Width of the first band of the optical superlattice −3 cos 4x + 2.5 cos 6x − 5 cos 8x

An atom on the infinite line has H = −d²/dx² + V with V = −3 cos 4x + 2.5 cos 6x − 5 cos 8x, of period π, in recoil units. Bound the width of band 1, counting the lowest as 1.

Bounds are rounded outwards (lower ones down, upper ones up). Percentages, and bounds on the width for this V, come from the printed numbers.

V is even, so by Floquet theory gap n lies between the levels aₙ and bₙ that grow out of cos nx and sin nx. Band 1 runs from a₀ to min(a₁, b₁), and bounding all three as below shows that these are a₀ and b₁. Adding the amplitudes gives V ≥ v = −10.5.

a₀ is the lowest level among 1, cos 2x, cos 4x, …, where
V × 1 = −3 cos 4x + 2.5 cos 6x − 5 cos 8x
V cos 2x = −1.5 cos 2x + 1.25 cos 4x − 4 cos 6x + 1.25 cos 8x − 2.5 cos 10x
V cos 4x = −1.5 + 1.25 cos 2x − 2.5 cos 4x − 1.5 cos 8x + 1.25 cos 10x − 2.5 cos 12x
V cos 6x = 1.25 − 4 cos 2x − 1.5 cos 10x + 1.25 cos 12x − 2.5 cos 14x
V cos 8x = −2.5 + 1.25 cos 2x − 1.5 cos 4x − 1.5 cos 12x + 1.25 cos 14x − 2.5 cos 16x
Twice the mean of f(H − E)g, for f and g up to cos 8x, is the matrix

  [−2E, 0, −3, 2.5, −5]
  [0, 2.5 − E, 1.25, −4, 1.25]
  [−3, 1.25, 13.5 − E, 0, −1.5]
  [2.5, −4, 0, 36 − E, 0]
  [−5, 1.25, −1.5, 0, 64 − E]

At E = −0.701 its pivots in Gaussian elimination (exact in sign) are 1.40, 3.20, 7.29, 20.7 and −0.152. As one is negative, min–max gives a₀ < −0.701. On the omitted waves H − E ≥ q² + v − E, where q ≥ 10 is the wave number. So the Schur complement is at least the matrix minus Σ uuᵀ/(q² + v − E), with u each wave's column of couplings. For the lower bound take E = −0.711:

omitted | u | denominator
cos 10x | (0, −2.5, 1.25, −1.5, 0) | 100 − 10.5 + 0.711 = 90.211
cos 12x | (0, 0, −2.5, 1.25, −1.5) | 144 − 10.5 + 0.711 = 134.211
cos 14x | (0, 0, 0, −2.5, 1.25) | 196 − 10.5 + 0.711 = 186.211
cos 16x | (0, 0, 0, 0, −2.5) | 256 − 10.5 + 0.711 = 246.211

The entries that change are
(2, 2): 3.211 − 6.25/90.211 ≈ 3.1417
(2, 3): 1.25 + 3.125/90.211 ≈ 1.2846
(2, 4): −4 − 3.75/90.211 ≈ −4.0416
(3, 3): 14.211 − 1.5625/90.211 − 6.25/134.211 ≈ 14.1471
(3, 4): 0 + 1.875/90.211 + 3.125/134.211 ≈ 0.0441
(3, 5): −1.5 − 3.75/134.211 ≈ −1.5279
(4, 4): 36.711 − 2.25/90.211 − 1.5625/134.211 − 6.25/186.211 ≈ 36.6409
(4, 5): 0 + 1.875/134.211 + 3.125/186.211 ≈ 0.0308
(5, 5): 64.711 − 2.25/134.211 − 1.5625/186.211 − 6.25/246.211 ≈ 64.6605

The pivots become 1.42, 3.14, 7.29, 20.4 and 0.104. As none is negative, a₀ ≥ −0.711.

b₁ is the lowest level among sin x, sin 3x, sin 5x, …, where
V sin x = 1.5 sin 3x − 2.75 sin 5x + 3.75 sin 7x − 2.5 sin 9x
V sin 3x = 1.5 sin x − 1.25 sin 3x + 2.5 sin 5x − 1.5 sin 7x + 1.25 sin 9x − 2.5 sin 11x
V sin 5x = −2.75 sin x + 2.5 sin 3x − 1.5 sin 9x + 1.25 sin 11x − 2.5 sin 13x
V sin 7x = 3.75 sin x − 1.5 sin 3x − 1.5 sin 11x + 1.25 sin 13x − 2.5 sin 15x
V sin 9x = −2.5 sin x + 1.25 sin 3x − 1.5 sin 5x − 1.5 sin 13x + 1.25 sin 15x − 2.5 sin 17x
Up to sin 9x the matrix is

  [1 − E, 1.5, −2.75, 3.75, −2.5]
  [1.5, 7.75 − E, 2.5, −1.5, 1.25]
  [−2.75, 2.5, 25 − E, 0, −1.5]
  [3.75, −1.5, 0, 49 − E, 0]
  [−2.5, 1.25, −1.5, 0, 81 − E]

At E = −0.166 its pivots are 1.17, 5.99, 12.6, 12.0 and −0.0922. As one is negative, b₁ < −0.166. For the lower bound take E = −0.176:

omitted | u | denominator
sin 11x | (0, −2.5, 1.25, −1.5, 0) | 121 − 10.5 + 0.176 = 110.676
sin 13x | (0, 0, −2.5, 1.25, −1.5) | 169 − 10.5 + 0.176 = 158.676
sin 15x | (0, 0, 0, −2.5, 1.25) | 225 − 10.5 + 0.176 = 214.676
sin 17x | (0, 0, 0, 0, −2.5) | 289 − 10.5 + 0.176 = 278.676

The entries that change are
(2, 2): 7.926 − 6.25/110.676 ≈ 7.86953
(2, 3): 2.5 + 3.125/110.676 ≈ 2.52824
(2, 4): −1.5 − 3.75/110.676 ≈ −1.53388
(3, 3): 25.176 − 1.5625/110.676 − 6.25/158.676 ≈ 25.12249
(3, 4): 0 + 1.875/110.676 + 3.125/158.676 ≈ 0.03664
(3, 5): −1.5 − 3.75/158.676 ≈ −1.52363
(4, 4): 49.176 − 2.25/110.676 − 1.5625/158.676 − 6.25/214.676 ≈ 49.11671
(4, 5): 0 + 1.875/158.676 + 3.125/214.676 ≈ 0.02637
(5, 5): 81.176 − 2.25/158.676 − 1.5625/214.676 − 6.25/278.676 ≈ 81.13211

The pivots become 1.18, 5.96, 12.6, 12.1 and 0.647. As none is negative, b₁ ≥ −0.176.

So 0.525 ≤ b₁ − a₀ ≤ 0.545. With other numbers of waves in each sector:

waves | a₀ | b₁ | uncertainty/width | time
1 | [−6.6, 0.1] | [−2.4, 1.1] | 1905% | 2 ms
2 | [−1.3, 0.1] | [−0.6, 0.7] | 504% | 2 ms
3 | [−0.82, −0.33] | [−0.28, 0.26] | 192% | 2 ms
4 | [−0.76, −0.46] | [−0.20, −0.06] | 82% | 3 ms
5 | [−0.7107, −0.7015] | [−0.1752, −0.1661] | 3.4% | 2 ms
6 | [−0.7101, −0.7069] | [−0.1746, −0.1727] | 0.95% | 2 ms
7 | [−0.70983, −0.70937] | [−0.17448, −0.17412] | 0.15% | 2 ms
8 | [−0.70982, −0.70969] | [−0.174463, −0.174422] | 0.032% | 2 ms
9 | [−0.7098068, −0.7098041] | [−0.1744608, −0.1744589] | 0.00086% | 2 ms

The width therefore lies in [0.5353433, 0.5353479], about 54% of the free value 1 − 0.

A band's Wannier function is centred on x = 0 if its two edges have the same parity, and on π/2 otherwise (Kohn, Zak). Certified with up to 24 waves, and rounded outwards:

band | bottom | top | centre
1 | a₀ ≥ −0.71 | b₁ ≤ −0.17 | π/2
2 | a₁ ≥ 0.63 | a₂ ≤ 1.90 | 0
3 | b₂ ≥ 5.27 | b₃ ≤ 7.81 | 0

Changing one amplitude:

amplitude of cos 8x | width of band 1
5 | [0.903, 0.904]
0 | [0.720, 0.721]
−2.5 | [0.626, 0.627]
−5 | [0.535, 0.536]
−10 | [0.367, 0.368]
−15 | [0.231, 0.232]